Delsarte–Yudin and Cohn–Woo three-point bounds for 22 particles on the sphere S¹⁴ with the Yukawa repulsion exp(−r)/r

N = 22 classical particles lie on the unit sphere in ℝ¹⁵, and r is the chord between two. The energy E sums exp(−r)/r over all 231 pairs, and E₀ is its minimum.

Bounds are rounded outwards (lower ones down, upper ones up). The percentages that pairs and triples leave or close come from the printed bounds.

Write exp(−r)/r as f(t), with t = x·y = 1 − r²/2. The zonal polynomials of S¹⁴ are P₁ = t, P₂ = (15t² − 1)/14, P₃ = (17t³ − 3t)/14, P₄ = (323t⁴ − 102t² + 3)/224, … By the addition theorem, each structure factor S_k = 1 + (1/11) Σ_pairs P_k(t) is a sum of squares. For h = Σ c_k P_k,
E = 242 c₀ − 11 h(1) + Σ_pairs (f − h) + 11 Σ_(k≥1) c_k S_k,
so E₀ ≥ 242 c₀ − 11 h(1) if h ≤ f and c₁, c₂, … ≥ 0.

Where should h touch f? The uniform moments are ⟨t^j⟩ = 0, 1/15, 0, … If S₁ to S_m vanished, a particle's 21 partners would have Σ t^j = 22⟨t^j⟩ − 1 = −1, 7/15, −1, … up to j = m. Rule m, the Gauss or Radau quadrature for these sums, puts w partners at each root t of a polynomial. As f's derivatives are nonnegative, its Hermite interpolant there is an h ≤ f. Each has c_k ≥ 0, and proves E₀ ≥ 11 Σ w f. The last column is the rule's own 1 + Σ w P_(m+1)(t), which no real configuration can make negative. All entries are calculated from the unrounded t and w.
m | polynomial | t (w) | f(t) | lower bound | S_(m+1)
1 | 21t + 1 | −1/21 (21) | 0.1625 | 37.528 | −0.45
2 | (t + 1)(75t + 2) | −1 (0.45), −0.027 (20.55) | 0.06767, 0.1665 | 37.973 | 0.66
At m = 3, 45t² + 105t + 4 has a root outside (−1, 1). Rule 2 has S₄ = 1.7, S₅ = 0.51, S₆ = 1.4, S₇ = 0.56, S₈ = 1.5, and nothing negative up to k = 14, so by duality those degrees add nothing.

For an explicit h of degree 2, round the nodes to −1, 0, 0 (doubled where h is tangent). Calculated unrounded and shown to 5 decimals, f's divided differences are
order 0: 0.06767, 0.17191, 0.17191
order 1: 0.10424, 0.20751
order 2: 0.10327
h = 0.06767 + 0.10424(t + 1) + 0.10327(t + 1)t
= 0.17191 + 0.20751t + 0.10327t²
= 0.17879 + 0.20751 P₁ + 0.09639 P₂.
Here f − h = (t + 1)t² f⁽³⁾(ξ)/6 ≥ 0, h(1) = 0.48269 and E₀ ≥ 37.95.

Could real particles follow rule 2? Call its shells A, B. The polynomials ℓ_a = Σ ℓ_ak P_k that are 1 on shell a and 0 on the others are −0.0274 − 1.0274 P₁, 1.0274 + 1.0274 P₁. Sums of their products would be uniform averages, so a pair in shell c, at t, would carry 22 Σ ℓ_ak ℓ_bk P_k(t)/n_k − ℓ_a(1)δ_bc − ℓ_b(1)δ_ac triangles with the other sides a and b, where n_k = 1, 15 counts harmonics. The table uses the unrounded t and ℓ.
ab on c | Gram determinant | count
AA on A | −4 | 0.578
AB on A | −1.054 | −1.126
BB on A | −0.003 | 21.674
AA on B | −1.054 | −0.025
AB on B | −0.003 | 0.477
BB on B | 0.998 | 19.071
The count is negative for AB on A and AA on B. The count is positive, although a negative determinant forbids the triangle, for AA on A, BB on A and AB on B.

For three distinct particles x, y, z let u = x·y, v = x·z, p = y·z − uv and q = (1 − u²)(1 − v²). The zonal polynomials of the azimuths about x become Q₀ = 1, Q₁ = p, Q₂ = (14p² − q)/13, Q₃ = (16p³ − 3pq)/13, Q₄ = (96p⁴ − 32p²q + q²)/65, Q₅ = (24p⁵ − 12p³q + pq²)/13, … Averaged over triples, M_k[i, j] = 20⟨u^i v^j Q_k⟩ + ⟨u^(i+j) (1 − u²)^k⟩ is positive semidefinite, by the same addition theorem, and the Gram determinant requires q ≥ p². A semidefinite program adds this up to total degree D, and interval arithmetic verifies its bound.
D | moments | nearest shells t (w) with w > 0.06, uncertified | lower bound | seconds
4 | 10 | −1 (0.5), −0.05 (8.8), −0.01 (11.8) | 37.995 | 0.09
6 | 22 | −0.92 (0.6), −0.05 (10.4), 0 (10.1) | 38.026 | 0.3
8 | 40 | −1 (0.1), −0.94 (0.3), −0.27 (1.2), −0.01 (19.3) | 38.0666 | 0.4
10 | 66 | −1 (0.4), −0.16 (3.7), 0 (16.9) | 38.0691 | 1.4
12 | 101 | −1 (0.4), −0.16 (3.7), 0 (16.9) | no gain | 1.0
14 | 146 | −1 (0.4), −0.16 (3.7), 0 (16.9) | no gain | 3.2

The best of 1000 numerical descents has, numerically, 2 kinds of site (18 + 4). Its pairs lie at t = −1/2 (×18), −1/3 (×6), 0 (×207), where f = 0.1021, 0.1196, 0.1719. Its verified energy gives 38.0691 ≤ E₀ ≤ 38.1417. Random positions average 43.382, so the correlation energy (the amount that the upper bound saves) is 5.240. Pairs alone leave 3.2% of the correlation energy. Triples close 13.0% of that at D = 4, 31.4% at D = 6, 55.5% at D = 8, 57.0% at D = 10, 57.0% at D = 12 and 57.0% at D = 14, leaving 1.4%.

At D = 8 the gain over pairs (uncertified) falls to 17% without M₁ and 12% without M₂. It stays above 95% without any one of q ≥ p², M₀, M₃ and M₄. At D = 10, S₁ to S₄ are 0, 0.034, 0.71, 1.6 in the relaxed optimum (where 0 means under 10⁻⁴) and 0, 0.0032, 0.94, 1.2 in the trial. On the trial, the certificate's slack comes from M₂ (71%), pairs off the contacts (20%), penalized triangles (9%) and smaller terms (under 1%). No pair's slack can exceed the gap, so interval bounds on it show that a ground state has every r ≥ 0.55.